Is there a gap in a four-state chain with the moves 02 ↔ 10, 12 ↔ 21, 13 ↔ 31 and 23 ↔ 32?

Each site of an infinite chain has the states |0⟩, |1⟩, |2⟩, |3⟩, and H = Σhᵢ, where hᵢ acts on 2 consecutive sites as P₁ + P₂ + P₃ + P₄ + P₅, with orthogonal projectors on
P₁: 2|02⟩ − |10⟩
P₂: 2|12⟩ − 3|21⟩
P₃: |13⟩ − |31⟩
P₄: |23⟩ + |32⟩
P₅: |11⟩
Bound Δ, the infimum of the positive spectrum over all finite defects and domain walls between zero-energy states.

Lower bounds on the levels εₘ are rounded down.

The moves conserve the counts N(1) + N(2) and N(3). Up to period 3, the repeating patterns on which no term acts are 0, 2, 3, 03, 003 and 033.

On 3 sites, h₁+h₂ splits the strings on which it acts into connected classes. Those with the lowest nonzero levels are:
012 021 101: [[20,−30,0], [−30,97,−26], [0,−26,13]]/65, characteristic polynomial x(65x² − 130x + 29), eigenvalues 0, (65 − 6√65)/65, (65 + 6√65)/65
022 102 110: [[4,−2,0], [−2,5,−2], [0,−2,6]]/5, eigenvalues 2/5, 1, 8/5
023 032 103: [[13,5,−4], [5,5,0], [−4,0,2]]/10, characteristic polynomial x(5x² − 10x + 3), eigenvalues 0, (5 − √10)/5, (5 + √10)/5
112 121 211: [[17,−6,0], [−6,13,−6], [0,−6,22]]/13, eigenvalues 7/13, 19/13, 2
113 131 311: [[3,−1,0], [−1,2,−1], [0,−1,3]]/2, eigenvalues 1/2, 3/2, 2
120 202 210: [[20,0,−30], [0,52,−26], [−30,−26,58]]/65, characteristic polynomial x(65x² − 130x + 56), eigenvalues 0, (65 − 3√65)/65, (65 + 3√65)/65
122 212 221: [[4,−6,0], [−6,13,−6], [0,−6,9]]/13, eigenvalues 0, 7/13, 19/13
123 132 213 231 312 321: [[21,13,−12,0,0,0], [13,26,0,0,−13,0], [−12,0,31,−13,0,0], [0,0,−13,26,0,13], [0,−13,0,0,21,−12], [0,0,0,13,−12,31]]/26, eigenvalues 0, 1/2 (×2), 3/2 (×2), 2
133 313 331 (and 2 more with this spectrum): [[1,−1,0], [−1,2,−1], [0,−1,1]]/2, eigenvalues 0, 1/2, 3/2

Lower bounds. Let εₘ be the least nonzero level of m consecutive terms with open ends. Terms more than 1 apart commute, so their products are ≥ 0, and ‖h‖ ≤ 1. Squaring the block and adding its translates, as Knabe did, then gives Δ ≥ (mεₘ − 1)/(m − 1), which no length below makes positive. A semidefinite program also looks for a γ for which H² − γH splits into positive m-term pieces and positive distant products, so Δ ≥ γ.
m | largest matrix | εₘ ≥ | in the class of | unknowns in the program | γ | seconds
2 | 6 | 0.2557 | 012 | 5 | fails (≈ −0.12) | 0.04
3 | 12 | 0.0666 | 0122 | 63 | fails (≈ −0.050) | 0.1
4 | 30 | 0.0319 | 01223 | – | not run | 0.1
5 | 90 | 0.0181 | 012233 | – | not run | 0.4
6 | 210 | 0.0114 | 0122333 | – | not run | 2

Upper bounds. H maps a finite defect in such patterns only to other shapes and positions of it, and any positive level among these is at least Δ (z is the Bloch phase per step, tried at ±1). A search of hundreds of defects for low levels gave these examples:
- …000 1 000… and …000 2 000… form a closed class, which stays in place. On it 5H = [[1,−2], [−2,4]]. Here there is 1 zero mode, and the next level is 1.
- …222 1 222… only hops, in steps of 1. On it 13H = 13 − 6z − 6z⁻¹. At z = 1 this is 1/13.
- …222 3 222… only hops, in steps of 1. On it 2H = 2 + z + z⁻¹. Its rank is 0 at z = −1 but 1 at z = 1. So a band rises continuously from zero, as about 0.50 times the squared change in wave number.

Hence Δ = 0, and no block of any length could give a positive bound.